Two-sided bounds on the π ionization energies of NH₂CHCHCHO

C₃H₅NO is the planar all-trans zigzag NH₂–CH–CH–CH–O, numbered 1 to 5 in that order. Its chain bonds lie in the yz plane at ±30° to +y, with the even atoms towards +z, and all its angles are 120°. It has N1–C2 = 1.36, C2–C3 = 1.37, C3–C4 = 1.45, C4–O5 = 1.22, N–H = 1.01 and C–H = 1.09 Å. Ĥ is the Coulomb Hamiltonian of 6 π electrons (32 more are frozen) in 5 orbitals: π₁² π₂² π₃² of Hartree–Fock (RHF) in cc-pVDZ, and the 2 virtual π combinations closest to the STO-3G space. Its rounded integrals define a finite-basis problem, not the continuum one. Energies are in eV, with totals counted from E(RHF) = −245.817 Eh. The Fock levels are π₁ −14.58 (39% on N1), π₂ −13.43 (43% on O5), π₃ −8.62 (46% on C3), π₄ 5.59 (38% on C2) and π₅ 10.30. Percentages are uncertified weights of orbitals on atoms and, below, of vectors in excitations i → a of the RHF determinant (only the largest are listed).

ψ is the lowest of 50 ¹A′ states (in Cs). Bound the vertical ionization energies I₁ ≤ I₂ ≤ …, counted within each symmetry, to ²A″ states of C₃H₅NO⁺ in the same orbitals, with trial spaces of up to n + 1 holes and n particles (1h, 2h1p, …) and sharp floors under higher levels. Bounds are rounded outwards. Widths are taken from the printed bounds; other table entries, intermediate steps and diagnostics use unrounded values.

As exceptions, the intervals for I + ε and comparisons between bounds come from the printed numbers. In the tables, the Ritz value θ₁ is an upper bound, and so is rounded up.

A converged Temple bound fixes ψ's energy at −1.2550. Counted from there, Ritz values θ_j are upper bounds on I_j. Let W be the Gram matrix of their residuals, with W₁₁ = σ₁². Let β_m be level m + 1, rounded down after an untimed diagonalization and proved by a Cholesky factorization, so that I_(m+1) ≥ β_m. If θ_m < β_m, the eigenvalues of the m×m matrix θ_j δ_jk − W_jk/√((β_m − θ_j)(β_m − θ_k)) are lower bounds on I₁ to I_m (Lehmann; Temple for m = 1).

²A″ has 75 states, beginning with 90% π₃ hole, 65% π₂ hole, 69% π₁ hole and 55% π₃² → π₄, and β₁ = 11.83, β₂ = 12.93 and β₃ = 15.69. The bare π₃ hole has θ = 8.621 + 1.255, and 37% of its variance is from 2h1p terms; its largest part is 14% π₁ π₂ π₃ → π₄ π₅. At 3h2p, θ₁ = 8.203, θ₂ = 11.942, W₁₁ = 2.056, W₂₂ = 3.481 and |W₁₂| = 0.1154. Temple gives I₁ ≥ 8.203 − 2.056/(11.83 − 8.203) ≈ 7.63. For m = 2 the diagonal is 8.203 − 2.056/4.727 = 7.77 and 11.942 − 3.481/0.988 = 8.42, and the coupling 0.1154/√(4.727×0.988) = 0.0534, so I₁ ≥ 7.76 and I₂ ≥ 8.42.
space | size | ms | θ₁ | σ₁ | I₁ ≥ (m = 1) | I₁ ≥ (m = 2) | I₁ ≥ (m = 3) | I₂ without β₁ | I₃ without β₂
1h | 3 | 0.5 | 9.88 | 5.58 | −6.07 | – | – | ≤ 14.69 | ≤ 15.84
2h1p | 21 | 0.4 | 9.13 | 4.87 | 0.35 | −39.87 | −4.25 | [5.14, 12.62] | [8.05, 14.20]
3h2p | 54 | 0.6 | 8.21 | 1.43 | 7.63 | 7.76 | 7.92 | [10.73, 11.95] | [11.53, 13.10]
4h3p | 72 | 0.7 | 8.162 | 0.806 | 7.984 | 8.017 | 8.073 | [11.67, 11.85] | [12.61, 12.96]
At 4h3p, m = 3 is 2.0 times as tight as Temple. At 2h1p, m = 2 is 5.6 times looser than Temple.

The best bounds, including those from β, compare with Koopmans' theorem (ε is the Fock level, as rounded) as follows, for the distinct tabulated levels enclosed to within 2 eV:
state | largest part | I | width/I | Koopmans' −ε | I + ε
1 ²A″ | 90% π₃ hole | [8.073, 8.162] | 1.1% | 8.62 | [−0.547, −0.458]
2 ²A″ | 65% π₂ hole | [11.83, 11.85] | 0.17% | 13.43 | [−1.60, −1.58]
3 ²A″ | 69% π₁ hole | [12.93, 12.96] | 0.23% | 14.58 | [−1.65, −1.62]